Alignment of diiodoacetylene in 0.2 GW/cm²

Treat diiodoacetylene (SMILES IC#CI) as a rigid linear rotor with B = 0.2944 GHz. A nonresonant laser of 0.2 GW/cm², polarized linearly, acts on its polarizability anisotropy of 13 Å³ (B3LYP/def2-TZVPPD). The coupling is 0.3163 GHz per Å³·GW/cm². In units of B, rounded, with constants dropped and nuclear spin ignored,

H = J² − 2.79 cos²θ,

where θ is the angle between axis and field. The angular momentum J has projection M = 0 on the field. Bound the lowest energy E in this sector, and its ⟨cos²θ⟩. All claims are about this model, not about experiment.

Bounds, including derived ones and the tabulated min U and max U, are rounded outwards (lower ones down, upper ones up). Slacks come from the printed numbers.

Put c = cos θ and write the state's θ dependence as f(c). Then H takes f to −(1 − c²)f″ + 2cf′ + (−2.79c²)f. Dropping the derivatives gives E ≥ −2.79, from c = −1. The field-free state f = 1 has ⟨c⟩ = 0 and ⟨c²⟩ = 1/3, so E ≤ −0.9300.

For f = exp(∫W dc) the local energy is

U = −2.79c² + 2cW − (1 − c²)(W′ + W²),

and Barta's inequalities put E between its least and greatest values on [−1, 1]. The least is concave in W, so finding a good polynomial W is a convex problem.

W = 0.94c gives U = −0.94 − 0.8536c² + 0.8836c⁴, with minima −1.1462 at c = ±0.69.

W = 1.038c − 0.1758c³ gives U ≈ −1.038 − 0.22604c² + 0.5634c⁴ − 0.39587c⁶ + 0.03091c⁸, with minima −1.0656 at c = ±0.53 and −1.0656 at c = ±1.

W = 1.05308c − 0.23554c³ + 0.0519c⁵ gives U ≈ −1.05308 − 0.0331175c² + 0.1678624c⁴ − 0.2975737c⁶ + 0.1892378c⁸ − 0.0271427c¹⁰ + 0.0026936c¹², with minima −1.055182 at c = ±0.39 and −1.055185 at c = ±0.89.

In the table, Ritz's upper bound uses a polynomial f of one degree more than W. Degree 25 gives E ≤ −1.05429036, which is 0.124 below the field-free state's energy. Slack is the distance from min U up to that bound, relative to 0.124. The moments are those of the dual optimum, an uncertified distribution on the lowest points of U.

degree of W | min U | slack | max U | Ritz | ⟨c²⟩ | time
1 | −1.147 | 75% | −0.91 | −1.05372 | 0.489 | 40 ms
3 | −1.066 | 9.4% | −1.038 | −1.05429001 | 0.437 | 60 ms
5 | −1.05519 | 0.73% | −1.0511 | −1.05429036 | 0.426 | 100 ms
7 | −1.054383 | 0.075% | −1.05417 | −1.05429036 | 0.425 | 100 ms
9 | −1.0542974 | 0.0057% | −1.054250 | −1.05429036 | 0.425 | 200 ms

The state of degree 25 has ⟨c²⟩ = 0.425. Altogether −1.0542974 ≤ E ≤ −1.05429036, or about −0.3104 GHz for diiodoacetylene. Ritz's bound is at least as close as Barta's in every row.

E is concave in the coupling x = 2.79 of cos²θ, with slope −⟨cos²θ⟩. Lower bounds on either side (each from its own W), with the Ritz bound at x (rounded up), therefore enclose the slope. W of degree 1 gives E ≥ 0.06 at x = −0.21 and E ≥ −2.81 at 5.79, so (0.06 + 1.05)/3 ≤ ⟨cos²θ⟩ ≤ (−1.05 + 2.81)/3, or 0.37 ≤ ⟨cos²θ⟩ ≤ 0.59. W of degree 3 gives E ≥ −0.65 at x = 1.79 and E ≥ −1.525 at 3.79, so (−0.65 + 1.054)/1 ≤ ⟨cos²θ⟩ ≤ (−1.054 + 1.525)/1, or 0.404 ≤ ⟨cos²θ⟩ ≤ 0.471. W of degree 9 gives E ≥ −1.041562 at x = 2.76 and E ≥ −1.067066 at 2.82, so (−1.041562 + 1.05429)/0.03 ≤ ⟨cos²θ⟩ ≤ (−1.05429 + 1.067066)/0.03, or 0.4242 ≤ ⟨cos²θ⟩ ≤ 0.4259.

Gaps and ratios use the printed bounds unless stated. Intermediate decimals and uncertified values are each rounded from full precision. The final lower bound is the table's at degree 9.